Four electrons in a quartic double well, in one dimension

Four electrons (ħ = m = 1) move in the continuum on the whole line, in the potential v(x) = 0.02x⁴ − 0.12x². They have the softened Coulomb repulsion w(r) = 2/√(r² + 0.0625). E is the lowest singlet, and E′ the lowest triplet.

Bounds, including those on v, orbital energies and Onsager's cost, are rounded outwards (lower ones down, upper ones up); a tiny safety margin can shift even round values. Gaps come from the printed numbers.

Cutting the line at ±6 with Neumann conditions can only lower E, and v ≥ 21.599 outside. With one, two, three or four electrons out there, their repulsion dropped and the rest bounded as below, the energy is at least 3.665 + 21.599 = 25.264, 1.025 + 2 × 21.599 = 44.223, 0.018 + 3 × 21.599 = 64.815 or 4 × 21.599 = 86.396. So a lower bound for |x| < 6 holds on the whole line, up to 25.264.

Inside the cuts, orbitals 1 to 6 have energies of at least 0.018, 0.282, 0.805, 1.409, 2.099, 2.858. Dropping w gives E ≥ 2 × 0.018 + 2 × 0.282 = 0.600.

Onsager: w is positive definite, so the four electrons with countercharges 0.6, 0.7, 0.7 and 0.6 at −2.75, −1, 1 and 2.75 have energy ≥ 0, self-terms included. In place of their repulsion, v gains 0.6w(|x + 2.75|) + 0.7w(|x + 1|) + 0.7w(|x − 1|) + 0.6w(|x − 2.75|), at a cost of ½(4 + 0.6² + 0.7² + 0.7² + 0.6²)w(0) + 0.84w(1.75) + 0.49w(2) + 0.84w(3.75) + 0.36w(5.5) ≤ 24.815. The new levels inside the cuts give E ≥ 2 × 4.552 + 2 × 4.695 − 24.815 = −6.321, worse than dropping w.

A preliminary trial state gives E ≤ 7.92. Bazley's inequality w ≥ P[P(w + c)⁻¹P]⁻¹P − c holds for any projection P and shift c > 0. If P keeps the orbital products with energy under the cutoff 7.92 + 6c, all others stay at or above 7.92, and a finite matrix gives the bound. Projected singly, the pairs in the orbitals (1,1,2,2), even or odd under exchange, would trade means for harmonic means:
pair | number | ⟨w⟩ | 1/⟨1/(w + 0.1)⟩ − 0.1
(1,1) even | 1 | 2.292 | 1.310
(1,2) odd | 3 | 1.890 − 1.026 ≈ 0.864 | 0.725
(1,2) even | 1 | 1.890 + 1.026 ≈ 2.916 | 1.810
(2,2) even | 1 | 2.091 | 0.961
First order is about 0.600 + 2.292 + 3 × 0.864 + 2.916 + 2.091 ≈ 10.491. The cutoff 8.52 keeps 238 singlets and gives 7.772. The best trial state's main configurations in the first eight orbitals have these uncertified weights.
orbitals | energy | in that matrix's lowest state | in the best trial state
(1,1,2,2) | 2 × 0.018 + 2 × 0.282 = 0.600 | 0.3208 | 0.2992
(1,1,2,4) | 2 × 0.018 + 0.282 + 1.409 = 1.727 | 0.1209 | 0.1177
(1,2,2,3) | 0.018 + 2 × 0.282 + 0.805 = 1.387 | 0.1009 | 0.0942
(1,2,2,5) | 0.018 + 2 × 0.282 + 2.099 = 2.681 | 0.0708 | 0.0700
(1,1,2,6) | 2 × 0.018 + 0.282 + 2.858 = 3.176 | 0.0621 | 0.0648
(1,1,3,3) | 2 × 0.018 + 2 × 0.805 = 1.646 | 0.0383 | 0.0393
(1,2,4,5) | 0.018 + 0.282 + 1.409 + 2.099 = 3.808 | 0.0348 | 0.0376
all others | – | 0.2514 | 0.2772

Rayleigh–Ritz with walls at ±6 gives upper bounds, and gaps are relative to w's effect, 7.21.
c | cutoff | Neumann states | lower | upper | gap | time
0.1 | 8.52 | 238 | 7.772 | 7.820 | 0.67% | 0.14 s
0.7 | 12.12 | 617 | 7.789 | 7.813 | 0.33% | 0.43 s
1.5 | 16.92 | 1539 | 7.798 | 7.810 | 0.17% | 2.2 s
So 7.798 ≤ E ≤ 7.810. The trial state has ⟨Σw⟩ ≈ 5.60 and largest natural occupations 1.592, 1.539, 0.457, 0.319.

The same method encloses the other states.
state | bound without w (inside the cuts) | main orbitals and weight | lower | upper | minus E
lowest triplet | 1.123 | (1,1,2,3), 33% | 7.890 | 7.907 | [0.080, 0.109]
lowest quintet | 2.514 | (1,2,3,4), 73% | 8.0773 | 8.0837 | [0.2673, 0.2857]
The ratio of the quintet's excitation energy to the triplet's lies in [2.4, 3.6].

Other repulsions give:
w | E | E′ − E
0.2/√(r² + 0.0625) | [1.5431, 1.5504] | [0.4329, 0.4458]
0.5/√(r² + 0.0625) | [2.823, 2.845] | [0.309, 0.362]
1/√(r² + 0.0625) | [4.682, 4.726] | [0.184, 0.264]
3/√(r² + 0.0625) | [10.4285, 10.4365] | [0.0295, 0.0545]